The one-dimensional soft-Coulomb model of H–He–H

Four electrons on a continuous line repel by w(r) = 1/√(r² + 1), in atomic units. Fixed nuclei of charges 1, 2 and 1 at x = −2.5, 0 and 2.5 attract each with v(x) = −1/√((x + 2.5)² + 1) − 2/√(x² + 1) − 1/√((x − 2.5)² + 1). E is the lowest singlet, and E′ the second singlet. Nuclear repulsion is not included.

Bounds, including those on v, orbital energies and Onsager's cost, are rounded outwards (lower ones down, upper ones up). Gaps and the percentage recovered come from the printed numbers.

Cutting the line at ±26 with Neumann conditions can only lower E, and v ≥ −0.155 outside. With one, two, three or four electrons out there, their repulsion dropped and the rest bounded as below, the energy is at least −4.796 − 0.155 = −4.951, −3.904 − 2 × 0.155 = −4.214, −2.291 − 3 × 0.155 = −2.756 or −4 × 0.155 = −0.620. So a lower bound for |x| < 26 holds on the whole line, up to −4.951.

At the nuclei, v(0) = −1/√7.25 − 2 − 1/√7.25 = −2.743 and v(2.5) = −1/√26 − 2/√7.25 − 1 = −1.939. Inside the cuts, orbitals 1 to 6 have energies of at least −2.291, −1.750, −1.444, −1.051, −0.768, −0.585. Dropping w gives E ≥ −2 × 2.291 − 2 × 1.750 = −8.082.

Onsager: w is positive definite, so the four electrons with countercharges 1, 1.4 and 1 at −2.5, 0 and 2.5 have energy ≥ 0, self-terms included. In place of their repulsion, v becomes −0.6/√(x² + 1), at a cost of ½(4 + 1² + 1.4² + 1²)w(0) + 2.8w(2.5) + w(5) ≤ 5.217. The new levels inside the cuts give E ≥ −2 × 0.367 − 2 × 0.122 − 5.217 = −6.195, recovering 67% of w's effect (about 2.83).

A preliminary trial state gives E ≤ −5.24. Bazley's inequality w ≥ P[P(w + c)⁻¹P]⁻¹P − c holds for any projection P and shift c > 0. If P keeps the orbital products with energy under the cutoff −5.24 + 6c, all others stay at or above −5.24, and a finite matrix gives the bound. Projected singly, the pairs in the orbitals (1,1,2,2), even or odd under exchange, would trade means for harmonic means:
pair | number | ⟨w⟩ | 1/⟨1/(w + 0.05)⟩ − 0.05
(1,1) even | 1 | 0.726 | 0.653
(1,2) odd | 3 | 0.534 − 0.098 ≈ 0.436 | 0.389
(1,2) even | 1 | 0.534 + 0.098 ≈ 0.632 | 0.544
(2,2) even | 1 | 0.523 | 0.393
First order is about −8.082 + 0.726 + 3 × 0.436 + 0.632 + 0.523 ≈ −4.893. The cutoff −4.94 keeps 362 singlets and gives −5.263. The best trial state's main configurations in the first eight orbitals have these uncertified weights.
orbitals | energy | in that matrix's lowest state | in the best trial state
(1,1,2,2) | −2 × 2.291 − 2 × 1.750 = −8.082 | 0.5513 | 0.5468
(1,1,2,4) | −2 × 2.291 − 1.750 − 1.051 = −7.383 | 0.2436 | 0.2436
(1,1,3,3) | −2 × 2.291 − 2 × 1.444 = −7.470 | 0.0944 | 0.0931
(1,2,2,3) | −2.291 − 2 × 1.750 − 1.444 = −7.235 | 0.0575 | 0.0605
(1,1,3,5) | −2 × 2.291 − 1.444 − 0.768 = −6.794 | 0.0150 | 0.0151
(1,1,4,4) | −2 × 2.291 − 2 × 1.051 = −6.684 | 0.0138 | 0.0140
(1,1,2,6) | −2 × 2.291 − 1.750 − 0.585 = −6.917 | 0.0084 | 0.0084
all others | – | 0.0160 | 0.0185

Rayleigh–Ritz with walls at ±26 gives upper bounds, and gaps are relative to w's effect, 2.83.
c | cutoff | Neumann states | lower | upper | gap | time
0.05 | −4.94 | 362 | −5.263 | −5.250 | 0.46% | 0.38 s
0.2 | −4.04 | 1304 | −5.2562 | −5.2512 | 0.18% | 1.8 s
So −5.2562 ≤ E ≤ −5.2512. The trial state has ⟨Σw⟩ ≈ 2.47 and largest natural occupations 1.982, 1.761, 0.234, 0.017, with 1.19453, 1.61094 and 1.19453 electrons nearest to x = −2.5, 0 and 2.5.

The same method encloses the other state.
state | bound without w (inside the cuts) | main orbitals and weight | lower | upper | minus E
second singlet | −7.776 | (1,1,2,5), 39% | −4.9728 | −4.9666 | [0.2784, 0.2896]

Moving the three nuclei gives:
spacings | nuclear repulsion | that plus E | E′ − E
1.5, 1.5 | 4w(1.5) + w(3) = 2.5350 | [−3.4365, −3.4276] | [0.2727, 0.3075]
2, 2 | 4w(2) + w(4) = 2.0314 | [−3.5630, −3.5529] | [0.2823, 0.3074]
2.5, 2.5 | 4w(2.5) + w(5) = 1.68168 | [−3.5746, −3.5695] | [0.2784, 0.2896]
3, 3 | 4w(3) + w(6) = 1.4293 | [−3.5672, −3.5584] | [0.2677, 0.2925]
4, 4 | 4w(4) + w(8) = 1.0942 | [−3.572, −3.557] | [0.302, 0.334]
So along this path the total has a local minimum between (2, 2) and (3, 3).